Bounds on the strength of the ¹Ag → ¹B₁u line of perylene

Perylene, C₂₀H₁₂, has the SMILES c1cc2cccc3c4cccc5cccc(c(c1)c23)c54, whose order numbers its heavy atoms. It is held planar, with these (y, z) in Å and their images under y → −y and z → −z: C1 (−2.42, −2.89), C2 (−1.23, −3.58), C3 (0, −2.88), C6 (2.43, −1.48), C7 (1.25, −0.74), C19 (0, −1.44). Hydrogens lie on the outer bisectors, with C–H = 1.09 Å. Ĥ is the Coulomb Hamiltonian of 6 of its 20 valence π electrons (126 electrons in all are frozen) in 11 orbitals: π₈² π₉² π₁₀² of Hartree–Fock (RHF) in 6-31G, and the lowest 8 of the 10 virtual π combinations closest to the STO-3G space. Its rounded integrals define a finite-basis problem, not the continuum one. Energies are in mEh, with totals counted from E(RHF) = −764.135 Eh. The Fock levels are π₈ −324, π₉ −319, π₁₀ −238, π₁₁ 110, π₁₂ 206 (12% each on C19 and C20), π₁₃ 212, π₁₄ 221, π₁₅ 226 (9% each on C19 and C20), π₁₆ 338, π₁₇ 354 and π₁₈ 407. Percentages are uncertified weights of orbitals on atoms and, below, of vectors in excitations i → a of the RHF determinant (only the largest are listed). The active orbitals are then relaxed to minimize the mean energy of the two states below (CASSCF), and keep their names.

ψ₀ is the lowest of 2325 ¹Ag states and ψ₁ the lowest of 2250 ¹B₁u states (in D₂h), ω above it. Bound T = |⟨ψ₁|Σz|ψ₀⟩|, with the sum over electrons, in bohr, and this component's oscillator strength f = ⅔ωT² (ω in Eh), given sharp floors under the next level of each symmetry. The trial pairs φ₀, φ₁ start from the determinant with RHF's occupations and its best combination of single excitations (rank 0/1), and are improved by the Ritz method in their Krylov spaces. Bounds are rounded outwards. Widths are taken from the printed bounds; other table entries, intermediate steps and diagnostics use unrounded values.

As an exception, the bounds on f come from the printed ones on T and ω. The sines s₀ and s₁ and the margin e are rounded up, and the percentage after “at least” down.

ψ₁ is 91% π₁₀ → π₁₁. The second levels, rounded down and proved by untimed Cholesky factorizations, are β = 179 for ¹Ag (51% π₁₀ → π₁₄) and 263 for ¹B₁u (68% π₉ → π₁₂). Filling the highest eigenvalues of z in these orbitals, 6.17, 5.54 and 3.34, with 6 electrons gives ‖Σz‖ ≤ 30.1.

A trial state with mean energy E and spread σ is within an angle tan θ ≤ σ/(β − E) of its target; call the resulting sines s₀ and s₁. Let t = |⟨φ₁|Σz|φ₀⟩|, and let Δ_j = √(‖Σz φ_j‖² − t²) be the size of whatever else the operator makes of φ_j. Splitting each ψ along and across its φ, Cauchy–Schwarz puts T within e = s₁Δ₀ + s₀Δ₁ + s₀s₁‖Σz‖ of t cos θ₀ cos θ₁.

At Krylov 4, tan θ₀ ≤ 16.45/(179 + 40.89) and tan θ₁ ≤ 18.06/(263 − 121.65), so s₀ = 0.0746 and s₁ = 0.127. There t = 2.857, Δ₀ = 2.97 (50% π₉ → π₁₂ and 33% π₈ → π₁₃) and Δ₁ = 5.19 (39% π₁₀ → π₁₄ and 39% π₁₀² → π₁₁²). So e = 0.127×2.97 + 0.0746×5.19 + 0.0746×0.127×30.1 ≈ 1.05, and T lies between 0.9892×2.857 − e and 2.857 + e, in [1.7, 4.0]. Temple's corrections σ²/(β − E) are 1.23 and 2.31, which put ω in [160.2, 163.8] about E₁ − E₀ = 162.54.
trial pair | dimensions | ms | t | Δ₀ | Δ₁ | s₀ | s₁ | T | ω | f
rank 0/1 | 1/6 | 0.6 | 3.112 | 3.50 | 5.63 | 0.681 | 0.834 | [0, 27] | [−74, 315] | ≤ 160
Krylov 2 | 2/2 | 17 | 2.937 | 3.15 | 5.32 | 0.283 | 0.399 | [0, 9.1] | [136, 182] | [0, 11]
Krylov 4 | 4/4 | 31 | 2.857 | 2.97 | 5.19 | 0.0746 | 0.127 | [1.7, 4.0] | [160.2, 163.8] | [0.3, 1.8]
Krylov 6 | 6/6 | 45 | 2.856 | 2.92 | 5.16 | 0.0307 | 0.0537 | [2.48, 3.22] | [161.95, 162.58] | [0.66, 1.13]
Krylov 8 | 8/8 | 57 | 2.871 | 2.90 | 5.17 | 0.0101 | 0.0237 | [2.74, 3.00] | [162.25, 162.36] | [0.81, 0.98]
Krylov 12 | 12/12 | 78 | 2.893 | 2.88 | 5.18 | 0.00138 | 0.00447 | [2.873, 2.914] | [162.320, 162.324] | [0.893, 0.919]
Krylov 16 | 16/16 | 98 | 2.896 | 2.88 | 5.18 | 0.000132 | 0.000688 | [2.8935, 2.8989] | [162.322, 162.323] | [0.9060, 0.9095]

At Krylov 16, 74% of e comes from the upper state's angle alone; the upper state is 142 below its β, and the lower one 220. T's interval, of first order in the errors, is 0.19% of its middle wide, while ω's, of second order, is 0.00062%. This space has no diffuse or outer correlating orbitals, so the real line can lie far from the model's. The starting pair gives f = 1.04, at least 14% too high.